Building a superpotential for a Coulomb-plus-square-root potential for bottomonium, one function at a time

In the continuum in three dimensions, H = −0.2∇² + V(r), in GeV and GeV⁻¹, for two quarks of mass 5, with V(r) = −0.2/r + 0.7√r. Bound the lowest level E with ℓ = 0 and with ℓ = 1 by factorizing H. Errors are relative to the kinetic energy.

Bounds are rounded outwards (lower ones down, upper ones up). Errors come from the printed numbers, unless stated otherwise.

For ℓ = 0 and any φ(r), let A = d/dr − 1/r + φ. On reduced radial functions H = 0.2A†A + L, where L = V + 0.2(φ′ + 2φ/r − φ²), so E ≥ inf L (Barta), as A†A ≥ 0. If the solution of Au = 0 has a finite norm and energy, it gives the upper bound ⟨L⟩. Maximizing inf L is a convex problem. Of 28 candidate terms, each step adds the one that does best and can be rounded and proved in interval arithmetic, with near ties going to the shorter formula. A few of the others, picked by rank, are compared with it, using unrounded and uncertified optima. The tables give each step's bounds, L at a few radii, and the time to round and prove the lower bound. Errors are measured from the middle of the node count's interval.

1. Alone, a constant leaves an error of 32%. Using 1/(5 + r) instead would make it 1.4 times as large, and using e^(−0.2r) instead would make it 1.5 times as large. With φ = 1.2, L = 0.28/r − 0.288 + 0.7√r ≥ 0.686, tightest at r ≈ 0.86. Here u = r exp(−1.2r).
2. Adding e^(−0.5r) removes 96% of the error. That gain would be 99% as large with 1/(2 + r), 91% with r/(25 + r²) and under 1% with 1/r. With φ = 2.07 − 1.463e^(−0.5r), L = 0.628/r − 0.85698 + 0.7√r − 0.5852e^(−0.5r)/r + 1.357664e^(−0.5r) − 0.4280738e^(−r) ≥ 0.78, tightest at r ≈ 0.54 and 1.7. Here u = r exp(−2.07r − 2.926e^(−0.5r)).
3. Adding r e^(−2r) removes 82% of the error. That gain would be 72% as large with e^(−5r), 33% with r^(1/4) and under 1% with 1/r. With φ = 2.1027 − 1.587e^(−0.5r) + 0.263r e^(−2r), L = 0.64108/r − 0.884269458 + 0.7√r − 0.6348e^(−0.5r)/r + 1.49349396e^(−0.5r) − 0.5037138e^(−r) + 0.1578e^(−2r) − 0.32640404r e^(−2r) + 0.1669524r e^(−2.5r) − 0.0138338r²e^(−4r) ≥ 0.7829, tightest at r ≈ 0.80 and 1.5.

A validated node count gives 0.7835370 < E < 0.7835371, with a kinetic energy near 0.301.
step | lower | error | upper | error | L(0.2) | L(0.57) | L(1.1) | L(1.7) | L(3) | time
1 | 0.686 | 32% | 0.799 | 5.1% | 1.425 | 0.732 | 0.701 | 0.789 | 1.018 | 3 ms
2 | 0.78 | 1.2% | 0.783580 | 0.014% | 0.8265 | 0.7801 | 0.7820 | 0.7801 | 0.8029 | 20 ms
3 | 0.7829 | 0.21% | 0.783553 | 0.0053% | 0.78321 | 0.78307 | 0.78298 | 0.78300 | 0.8011 | 70 ms

Refitting without one term multiplies the final unrounded error by 330 (a constant), 64 (e^(−0.5r)) and 5.8 (r e^(−2r)). At step 3 the dual optimum (uncertified), the lowest-energy distribution that these terms can't rule out, puts probabilities 0.08, 0.39 and 0.53 at r ≈ 0.237, 0.741 and 1.55. Its ⟨r⟩ ≈ 1.13 and ⟨V⟩ ≈ 0.483 compare with the true 1.14 and 0.482.

For ℓ = 1, L = V + 0.2(φ′ + 4φ/r − φ²).

1. Alone, a constant leaves an error of 23%. Using 1/(5 + r) instead would make it 1.5 times as large, and using e^(−0.2r) instead would make it 1.7 times as large. With φ = 1.2, L = 0.76/r − 0.288 + 0.7√r ≥ 1.071, tightest at r ≈ 1.7. Here u = r² exp(−1.2r).
2. Adding 1/(5 + r) removes 98% of the error. That gain would be 96% as large with r/(25 + r²). With φ = 3.36 − 14.77/(5 + r), L = 2.488/r − 2.25792 + 0.7√r − 11.816/(r(5 + r)) + 19.85088/(5 + r) − 40.67658/(5 + r)² ≥ 1.1373, tightest at r ≈ 1.4 and 3.0. Here u = r² (5 + r)^(14.77) exp(−3.36r).
3. Adding r e^(−r) removes 90% of the error. That gain would be 89% as large with e^(−2r). With φ = 3.472 − 15.87/(5 + r) + 0.1517r e^(−r), L = 2.5776/r − 2.4109568 + 0.7√r − 12.696/(r(5 + r)) + 22.040256/(5 + r) − 47.19738/(5 + r)² + 0.1517e^(−r) − 0.24102096r e^(−r) + 0.9629916r e^(−r)/(5 + r) − 0.004602578r²e^(−2r) ≥ 1.13852, tightest at r ≈ 0.91 and 2.1.

A validated node count gives 1.138657030 < E < 1.138657031, with a kinetic energy near 0.300.
step | lower | error | upper | error | L(0.5) | L(1.2) | L(1.9) | L(2.7) | L(4) | time
1 | 1.071 | 23% | 1.154 | 5.1% | 1.727 | 1.112 | 1.077 | 1.144 | 1.302 | 3 ms
2 | 1.1373 | 0.45% | 1.138677 | 0.0067% | 1.1809 | 1.1376 | 1.1377 | 1.1374 | 1.1393 | 20 ms
3 | 1.13852 | 0.046% | 1.13865735 | 0.00011% | 1.14116 | 1.13858 | 1.13853 | 1.13858 | 1.13995 | 40 ms

At step 3 the dual optimum (uncertified), the lowest-energy distribution that these terms can't rule out, puts probabilities 0.25 and 0.75 at r ≈ 0.915 and 2.28. Its ⟨r⟩ ≈ 1.94 and ⟨V⟩ ≈ 0.840 compare with the true 1.94 and 0.839.

These factorizations alone put the excitation energy between 0.35496 and 0.35576.